Pairing of 12 active neutrons in the orbits above ⁵⁶Ni: quasi-spin bounds

Above a frozen core, the model keeps four levels (p3/2, f5/2, p1/2, g9/2) at ε = 0, 0.8, 1.1, 3.5 MeV, with room for Ω = 2, 3, 1, 5 time-reversed pairs. All 12 neutrons are paired (seniority 0). With p_j pairs in level j, and S₊ = Σ S_j₊ creating a pair in any state,
H = 1.6 p₂ + 2.2 p₃ + 7 p₄ − G S₊S₋, G = 0.8 MeV.
Bound the lowest energy E in this sector.

Bounds are rounded outwards (lower ones down, upper ones up), and the terms that go into them to the safe side. Gaps come from the printed numbers, unless stated otherwise.

The levels are quasi-spins 1, 3/2, 1/2, 5/2, with S_j₊S_j₋ = p_j(Ω_j − p_j + 1). The Fermi sea p = (2, 3, 1, 0) gives E ≤ 7 − 0.8·(2·1 + 3·1 + 1·1) = 2.2. The total quasi-spin is ≤ 11/2, so its Casimir gives S₊S₋ ≤ 6·6 = 36 and E ≥ 7 − 0.8·36 = −21.8. The state φ that attains 36 fills each level to 6/11, and has energy (6/11)·42 − 28.8 ≤ −5.89.

Cauchy–Schwarz. Here the hole ordering S₊S₋ = S₋S₊ + 1 does better. With weights w = 0.18, 0.26, 0.12, 0.44 of sum 1, S₋S₊ ≤ Σ S_j₋S_j₊/w_j, so H ≥ Σ f_j(p_j) − 0.8 with convex f_j:
f₁ = −(0.8/0.18)(p + 1)(2 − p), increments 0, 8.89
f₂ = 1.6 p − (0.8/0.26)(p + 1)(3 − p), increments −1.48, 4.68, 10.83
f₃ = 2.2 p − (0.8/0.12)(p + 1)(1 − p), increments 8.87
f₄ = 7 p − (0.8/0.44)(p + 1)(5 − p), increments 1.55, 5.18, 8.82, 12.45, 16.09
The 6 smallest increments end at 8.82 (next: 8.87) and give p = (1, 2, 0, 3), so E ≥ −8.889 − 6.031 − 6.667 + 6.454 − 0.8 ≥ −15.94.

Schur complement. The state φ draws 6 of 11 places without replacement, so its energy variance is (6·5/10)·[257.52/11 − (42/11)²] ≤ 26.498. Orthogonal to φ the quasi-spin is ≤ 9/2, so S₊S₋ ≤ 5·5 and H ≥ 7 − 0.8·25 = −13. With φ's energy rounded down, the lower root of (−5.891 − E)(−13 − E) = 26.498 gives E ≥ −15.71.

Barta. No off-diagonal element of H is positive, so E is at least the least local energy Hψ/ψ of any ψ > 0. With the amplitude Π x_j^p_j on each placement of the 6 pairs, Hψ/ψ = Σ 2ε_j p_j − G[6 + (Σ p_j/x_j)(Σ (Ω_j − p_j) x_j)]. For x = 1, 0.88, 0.837, 0.482, the five lowest of the 23 fillings p and the highest are
(0, 0, 1, 5): 37.2 − 0.8·(6 + 11.569·4.64) ≥ −10.55
(1, 0, 0, 5): 35 − 0.8·(6 + 11.374·4.477) ≥ −10.54
(2, 3, 1, 0): 7 − 0.8·(6 + 6.604·2.41) ≥ −10.54
(0, 1, 0, 5): 36.6 − 0.8·(6 + 11.51·4.597) ≥ −10.53
(2, 3, 0, 1): 11.8 − 0.8·(6 + 7.484·2.765) ≥ −9.56
(0, 3, 1, 2): 21 − 0.8·(6 + 8.754·3.446) ≥ −7.94
So E ≥ −10.55.

Two-level pieces. Write H as a sum of three pieces, each with one step of the spectrum and a share of G, so that E is at least the sum of their minima. With q pairs above level k, a piece is tridiagonal in q, for two quasi-spins that Perron–Frobenius makes maximal.
k | piece | quasi-spins | q | lowest ≥
1 | 1.6 q − 0.104 S₊S₋ | 1, 9/2 | 4 to 6 | 3.373
2 | 0.6 q − 0.072 S₊S₋ | 5/2, 3 | 1 to 6 | −0.964
3 | 4.8 q − 0.624 S₊S₋ | 3, 5/2 | 0 to 5 | −11.897
Piece 1 has diagonal (3.696, 5.192, 7.104) and off-diagonal −0.104·(√50, √48). Shifted by −3.373, its pivots are 0.323, 0.145, 0.14 > 0.
Piece 2 has diagonal (−0.192, −0.096, 0.288, 0.96, 1.92, 3.168) and off-diagonal −0.072·(√50, √96, √108, √80, √30). Shifted by 0.964, its pivots are 0.772, 0.532, 0.317, 0.158, 0.255, 3.5 > 0.
Piece 3 has diagonal (−3.744, −4.56, −2.88, 1.296, 7.968, 17.136) and off-diagonal −0.624·(√30, √80, √108, √96, √50). Shifted by 11.897, its pivots are 8.15, 5.90, 3.74, 1.95, 0.719, 1.9 > 0.
Summing all three, E ≥ −9.49.

The projected BCS state (S₁₊ + 0.84 S₂₊ + 0.79 S₃₊ + 0.44 S₄₊)⁶|0⟩/6! has a squared norm of about 4.75, the t⁶ coefficient of (1 + t)² (1 + 0.7056 t)³ (1 + 0.6241 t) (1 + 0.1936 t)⁵. It has ⟨p⟩ ≈ 1.53, 2.07, 0.662, 1.73 and, from unrounded values, Σ 2ε_j⟨p_j⟩ ≤ 16.90295 and ⟨S₊S₋⟩ ≥ 32.23886, so E ≤ 16.90295 − 0.8·32.23886 ≤ −8.8881. Barta's least and greatest local energies Hψ/ψ for a converged ψ > 0 (23 components, 10 ms) give −8.8975 ≤ E ≤ −8.8974, with ⟨p⟩ ≈ 1.53, 2.08, 0.660, 1.73. That upper bound is a gain of 11.0974 MeV on the sea, of which this projected state misses 0.084%.

The column G = 0.8 gives the gap from each lower bound above to −8.8974, as a share of that gain. The other two use their own gains, and retuned, unrounded bounds.
method | G = 0.2 | G = 0.8 | G = 3.2 | time
Casimir | 1824% | 116% | 19% | <1 ms
Cauchy–Schwarz | 3.9% | 63% | 51% | 30 ms
Schur | 1669% | 61% | 0.66% | <1 ms
Barta | 234% | 15% | 0.60% | 20 ms
two-level pieces | 31% | 5.3% | 0.22% | 30 ms